Eight s and d bosons between the U(5), O(6) and SU(3) limits: the lowest L = 2 level

In the interacting boson model of a nucleus, eight bosons occupy one s and five d states. With n_d the number of d bosons, d̃_m = (−1)^m d_(−m) and T_k = [d† × d̃] coupled to rank k,
H = 6 n_d − Q·Q + n_d², Q = d†s + s†d̃ − 0.8 (√7/2) T₂,
in units of the quadrupole strength. Bound E, the lowest energy with angular momentum L = 2.

After allowing for any numerical error, bounds are rounded outwards (lower ones down, upper ones up), and gaps come from the printed numbers. In the pair matrices, diagonal elements are rounded down, and the others away from zero.

Q = 0.2 Q′ + 0.8 Q″ mixes generators of O(6) and SU(3), so Q·Q = 0.2 Q′·Q′ + 0.8 Q″·Q″ − 0.28 T₂·T₂. In the labels σ of O(6) and τ of O(5), Q′·Q′ = σ(σ + 4) − τ(τ + 3), while Q″·Q″ = C/2 − 3L(L + 1)/8 with the SU(3) Casimir C = λ² + μ² + λμ + 3λ + 3μ, and T₂·T₂ = [4n_d(n_d + 5) − 4τ(τ + 3) + L(L + 1)]/14. So at L = 2, H = f − 0.2 σ(σ + 4) − 0.4 C, with f = 6.4 n_d + 1.08 n_d² + 0.12 τ(τ + 3) + 1.92, and E is at least the sum of the parts' minima. This L allows τ = 1, 2, 4, 5, 7, … with n_d = τ, τ + 2, …, and f is least at n_d = 1, τ = 1. With σ ≤ 8 and C ≤ 16·19 (at λ = 16, μ = 0), E ≥ 9.88 − 19.2 − 121.6 ≥ −130.92. The first two parts both conserve τ, and together are tridiagonal in n_d, since σ(σ + 4) = 8·12 − P†P with P = d̃·d̃ − s². At τ = 1 the diagonal is (−0.92, 18.92, 50.6, 94.12) and the off-diagonal −0.2·(√588, √720, √396), with no eigenvalue below −2.08. Next, τ = 2 has none below 6.21, τ = 4 none below 31.03 and τ = 5 none below 47.55, nor do the remaining τ. So E ≥ −2.08 − 121.6 ≥ −123.68.

H is also a sum over 28 pairs, once one-body terms are shared among 7 partners. On the pair states (s², d²) of spin 0, (sd, d²) of spin 2 and d² of spin 4, the pair Hamiltonian, rounded so that its lowest eigenvalues can only fall, is [−1.4286, −4.4722; −4.4722, 1.1542], [−2.0172, 2.9934; 2.9934, 3.8742] and 2.7542, with lowest eigenvalues ≥ −4.7922, −3.2713 and 2.7542. So E ≥ 28·(−4.7922) ≥ −134.19. Fixing ⟨L·L⟩ = 6 gives −92.32. That optimum is no state, since its unrounded moments give Var(n_d) ≈ −7.3.

Squares of one-body operators can't be negative, so they can be subtracted from H first, as can any multiple of L·L − 6, which vanishes in this sector. The best choice, rounded, is 0.2 (n_d − 3.5)² + 0.616 (L·L − 6). The pair matrices become [−1.3841, −4.4722; −4.4722, 7.4776], [−2.3293, 2.9934; 2.9934, 6.5016] and −3.2424, with lowest eigenvalues ≥ −3.2488, −3.2484 and −3.2424. So E ≥ 28·(−3.2488) ≥ −90.97. Unrounded, the bound is −90.95. Reoptimized, it falls to −92.11 without the squares in n_d, while any other one kind can be left out to these digits.

The lowest L = 2 states of the three symmetry limits, and diagonalization (95 states), give upper bounds. The relaxations' moments are uncertified.
source | bound on E | ⟨n_d⟩ | ⟨n_d²⟩ | ⟨Q·Q⟩
U(5) vibrator | ≤ −44.11 | 1.00 | 1.00 | 51.12
O(6) γ-soft rotor | ≤ −67.52 | 3.33 | 13.25 | 100.77
SU(3) rotor | ≤ −74.06 | 5.04 | 27.40 | 131.73
diagonalization | ≤ −90.23 | 3.32 | 13.01 | 123.18
with squares (40 ms) | ≥ −90.95 | 3.46 | 11.95 | 123.64
pairs and L·L (20 ms) | ≥ −92.32 | 4.09 | 9.44 | 126.26
So −90.95 ≤ E ≤ −90.23, with the lower bound from the unrounded squares, which aren't printed. Relative to the quadrupole energy 123.18, the gaps are 33% for the separate Casimirs, 27% for the tridiagonal bound, 1.7% for pairs with ⟨L·L⟩ fixed and 0.58% with squares.

Two lower bounds and the upper bound, for even L up to 8:
L | tridiagonal | with squares | E ≤
0 | −131.14 | −94.64 | −93.89
2 | −123.68 | −90.95 | −90.23
4 | −110.91 | −82.30 | −81.67
6 | −92.83 | −68.64 | −68.13
8 | −69.45 | −49.90 | −49.52
E(2) − E(0) lies between 2.94 and 4.41, and the ratio [E(4) − E(0)]/[E(2) − E(0)] between 2.79 and 4.16, which excludes a harmonic vibrator's 2.